²²O in the d5/2–s1/2–d3/2 shell model with a surface delta force, spin 4

²²O is modelled as six neutrons outside an inert ¹⁶O core, in the finite basis of the orbits 0d5/2, 1s1/2 and 0d3/2 at ε = 0, 0.9 and 5.1 MeV. They interact only through the surface delta force −4πA δ(Ω₁₂), with all radial integrals set to 1 and A = 0.7 MeV. Bound E, the lowest of the 26 levels with spin I = 4.

Bounds are rounded outwards (lower ones down, upper ones up). Gaps come from the printed numbers, and each set of other percentages is rounded to sum to 100%, counting any unlisted rest.

Diagonal elements of the interaction V, in MeV:
d5/2–d5/2, J = 0, 2, 4: −2.10, −0.48, −0.20
d5/2–s1/2, J = 2, 3: −0.84, 0
d5/2–d3/2, J = 1…4: 0, −0.24, 0, −0.80
s1/2–s1/2, J = 0: −0.70
s1/2–d3/2, J = 1, 2: 0, −0.56
d3/2–d3/2, J = 0, 2: −1.40, −0.28
Between J = 0 pairs in d5/2, s1/2, d3/2, V ≈ [−2.10, −1.21, −1.71; −1.21, −0.70, −0.99; −1.71, −0.99, −1.40].

Average over all determinants of (d5/2)⁶. Pair counts times means of the unrounded V are 15·(−0.420) for d5/2–d5/2. With Σε = 0, this centroid, taken without regard to spin, is −6.30.

H is the sum over 15 pairs of V + (ε₁ + ε₂)/5, whose lowest eigenvalues are at least −3.634 (J = 0), −1.878 (J = 2), −0.442 (J = 4) and 0.066 (J = 2). So E ≥ 15·(−3.634) ≥ −54.51. By Yang's bound one pair state holds at most 6·8/(2·12) = 2 pairs, so filling the multiplets gives E ≥ 2·(−3.634) + 10·(−1.878) + 3·(−0.442) ≥ −27.38.

Minimizing ⟨H⟩ over two-body density matrices that obey necessary conditions gives a lower bound. Coupled to good angular momentum, the matrix has 30 entries, with ⟨I²⟩ = 20 (which fixes the spin only on average). D, Q and G require ⟨O†O⟩ ≥ 0 for O = aa, a†a† and a†a, and T1 and T2 require ⟨O†O + OO†⟩ ≥ 0 for a†a†a† and a†a†a, in blocks labelled by the rank of O. Where a row's optimum clearly violates a block not yet imposed, one is named.
conditions | blocks, largest size | E ≥ | gap | violated eigenvalue | time
D | 5, 5 | −25.53 | 501% | G(1): −2.4 | 10 ms
DQ | 10, 5 | −25.27 | 495% | G(1): −2.0 | 20 ms
DG | 11, 8 | −6.50 | 48% | Q(0): −0.35 | 30 ms
DQG | 16, 8 | −5.54 | 25% | T2(1/2): −0.15 | 30 ms
+T1 | 22, 10 | −5.04 | 13% | T2(3/2): −0.036 | 40 ms
+T2 | 29, 32 | −4.90 | 9.8% | – | 0.1 s
From above, diagonalization (47 states, 7 ms) gives −4.49. So −4.90 ≤ E ≤ −4.49 MeV, with the lower bound from the +T2 row, whose own certificate isn't printed. Gaps to that upper bound are shares of 4.20 MeV, the depth of V's lowest eigenvalue.

In the trial state, the DQG certificate's squares make up its gap of 1.05 MeV (G 76%, D 13%, Q 11%). Of its 6 G blocks, these matter most. Listed, from unrounded values, are the lowest eigenvalue at the DQ optimum, the MeV lost if the block is dropped, its squares' value in the trial state, and the main transitions in its leading square.
block | eigenvalue | loss | value | transitions
(1) | −2.00 | 4.9 | 0.42 | 57% d3/2→d5/2, 27% d3/2→d3/2, 7% d5/2→d5/2
(2) | −1.02 | 0.42 | 0.25 | 58% d3/2→d5/2, 26% d3/2→s1/2, 4% d5/2→s1/2
(3) | −1.02 | 0.058 | 0.13 | 48% d3/2→d5/2, 16% d3/2→d3/2, 14% d5/2→d5/2

The orbits' occupations (uncertified), and the number of pairs in the fullest J = 0 state:
optimum | d5/2 | s1/2 | d3/2 | pairs
DQ | 3.00 | 1.00 | 2.00 | 7.10
DQG | 4.10 | 1.42 | 0.48 | 1.05
+T1 | 4.03 | 1.62 | 0.35 | 0.91
+T2 | 4.10 | 1.61 | 0.29 | 0.76
diagonalization | 3.95 | 1.94 | 0.10 | 0.97

With ⟨H⟩ ≤ −4.49 added, the last rung proves that the lowest state has, on average, 3.73 to 4.69 nucleons in d5/2, 0.79 to 2.00 in s1/2 and 0.02 to 0.68 in d3/2. So d5/2 holds at least 1.31 fewer than the 6 of simple filling.